The best shape of cluster for the periodic Anderson model on the tetragonal lattice of chains at n = 2

Spin-½ electrons move on an infinite three-dimensional lattice. Each site i also has a second orbital, labelled i′. The bond vectors, in the lattice basis, are of two types:
  α (chains): (1,0,0), with t = 1
  β (between chains): (0,1,0), (0,0,1), with t = 0.8
Each site has six bonds.

  H = −Σ_bonds t T_ij + Σ_sites [U₂ d_i′ − v T_ii′],

with T_ij = Σ_σ (c†_iσ c_jσ + h.c.), n_i = n_i↑ + n_i↓ and d_i = n_i↑ n_i↓. Here U₂ = 8 and v = 0.5. There are n = 2 electrons per site, and e is the ground-state energy per site.

Which of these clusters of four sites gives the highest lower bound on e? Sites are named by position, so 100 is the site at (1,0,0).
  (a) 000 001 010 101
  (b) 010 100 110 200
  (c) 010 100 110 210
  (d) 000 001 100 101

Bounds are rounded outwards (lower ones down, upper ones up). Gaps come from the printed numbers.

Averaging a ground state over the lattice's symmetries keeps its energy and gives equivalent terms equal means. So if a cluster operator h has the same total coefficient, for each type of term, as one cell of H − μ Σ (n_i + n_i′), then e − 2μ = ⟨h⟩, which is at least the lowest level λ of h over all sectors of particle number and Sᶻ. Each bound has its own best μ, and a cluster's means refer to a mixture of the lowest states of h with the right density. A cell has one α bond and two β bonds, so with the sites numbered as listed, equal weights are:
cluster | bonds | shape | weight of a bond (α, β) | of a site
(a) | α 24, β 12 13 | path | 1, 1 | 1/4
(b) | α 13 24, β 23 | path | 1/2, 2 | 1/4
(c) | α 13 34, β 23 | star | 1/2, 2 | 1/4
(d) | α 13 24, β 12 34 | 4-ring | 1/2, 1 | 1/4

Upper bounds come from trial states. Uncorrelated sites, filled at random so as to minimize just the on-site terms, have energy about −0.7363. A Hartree–Fock state in a doubled cell (local spins up to 0.44 per orbital, hardly any net spin) gives e ≤ −1.8849. Separate rods holding 1/2 of the bonds, in matrix-product states of bond dimension 50, give e ≤ −1.5252. A gap is the distance from a lower bound to −1.8849, relative to the energy −0.7363 + 1.8849 = 1.1486 gained over the uncorrelated sites.

Each bound is at its best μ. N lists the particle numbers in one optimal mixture, with uncertified probabilities.
cluster | equal weights | optimized weights | gap | N | seconds
(a) | −3.9901 | −3.7390 | 161% | 8 (0.998), others (0.002) | 88
(b) | −3.9316 | −3.8299 | 169% | 8 | 18
(c) | −3.8695 | −3.5772 | 147% | 7 (0.440), 8 (0.328), 9 (0.019), 10 (0.212), others (0.001) | 39
(d) | −3.2808 | −3.2808 | 122% | 8 | 3

Cluster (d) is best either way. Here a cluster with more bonds always gives the better optimized bound. Reweighting helps (c) most, by 0.2923.

The weights of (b), at μ = 0.73, round to
  h = −0.5(T_22′ + T_33′)/2 − (T_13 + T_24)/2 − 1.6 T_23 + 8(d_2′ + d_3′)/2 − 0.23(n_1 + n_4)/2 − 0.5(n_2 + n_3)/2 − 0.73(n_2′ + n_3′)/2.
With 0, 1, 2, … electrons the lowest levels are about 0.00, −2.02, −4.04, −4.46, −4.82, −5.07, −5.290, −5.290, −5.290, −5.290, −5.290, −5.279, −5.243, −3.79, −2.23, 1.42, 5.08. The proved minimum gives e ≥ −5.2905 + 0.73 × 2 = −3.8305. A separate certificate, not shown, has less rounded coefficients, and its own minimum over all particle numbers gives −3.8299.

The weights of (c), at μ = 0.25, round to
  h = −0.08 T_22′ − 0.42 T_33′ − (T_13 + T_34)/2 − 1.6 T_23 + 1.59 d_2′ + 6.41 d_3′ − 0.07 n_2 − 0.18 n_3 − 0.21 n_2′ − 0.04 n_3′.
The levels are about 0.00, −1.92, −3.84, −4.055, −4.078, −4.078, −4.078, −4.078, −4.078, −4.078, −4.078, −4.078, −4.078, −2.71, −1.15, 0.60, 7.00. The proved minimum gives e ≥ −4.0785 + 0.25 × 2 = −3.5785. A separate certificate with less rounded coefficients gives −3.5772.

For (d) the weights, at μ = 0.73, round to
  h = −0.5(T_11′ + T_22′ + T_33′ + T_44′)/4 − (T_13 + T_24)/2 − 1.6(T_12 + T_34)/2 + 8(d_1′ + d_2′ + d_3′ + d_4′)/4 − 0.73(n_1 + n_2 + n_3 + n_4)/4 − 0.73(n_1′ + n_2′ + n_3′ + n_4′)/4.
The levels are about 0.00, −1.49, −2.99, −3.52, −4.04, −4.26, −4.46, −4.61, −4.741, −4.63, −4.46, −3.37, −2.23, −0.41, 1.41, 3.24, 5.08. The proved minimum gives e ≥ −4.7408 + 0.73 × 2 = −3.2808.

The gap 1.3959 of (d) splits among the terms of H by the difference of their uncertified means:
term | coefficient per site | mean in the bound | in the best trial state | part of the gap
T_ii′ | −0.5 | 0.3409 | 0.4870 | −0.073
T_ij on α bonds | −1 | 0.0974 | 0.7439 | −0.647
T_ij on β bonds | −1.6 | 1.8902 | 0.5712 | 2.110
d_i′ | 8 | 0.0014 | 0.0021 | 0.006

Two shapes can share H, each adding its own λ. Pairing (d) with (c) gains nothing at this precision. No other pair was tried.

Result: −3.2808 ≤ e ≤ −1.8849, a gap of 122%. The lower bound comes from cluster (d), as worked above.

With U₂ set to zero, the optimized bounds become (a) −3.8106, (b) −3.9039, (c) −3.6387 and (d) −3.4287, so the lead is unchanged.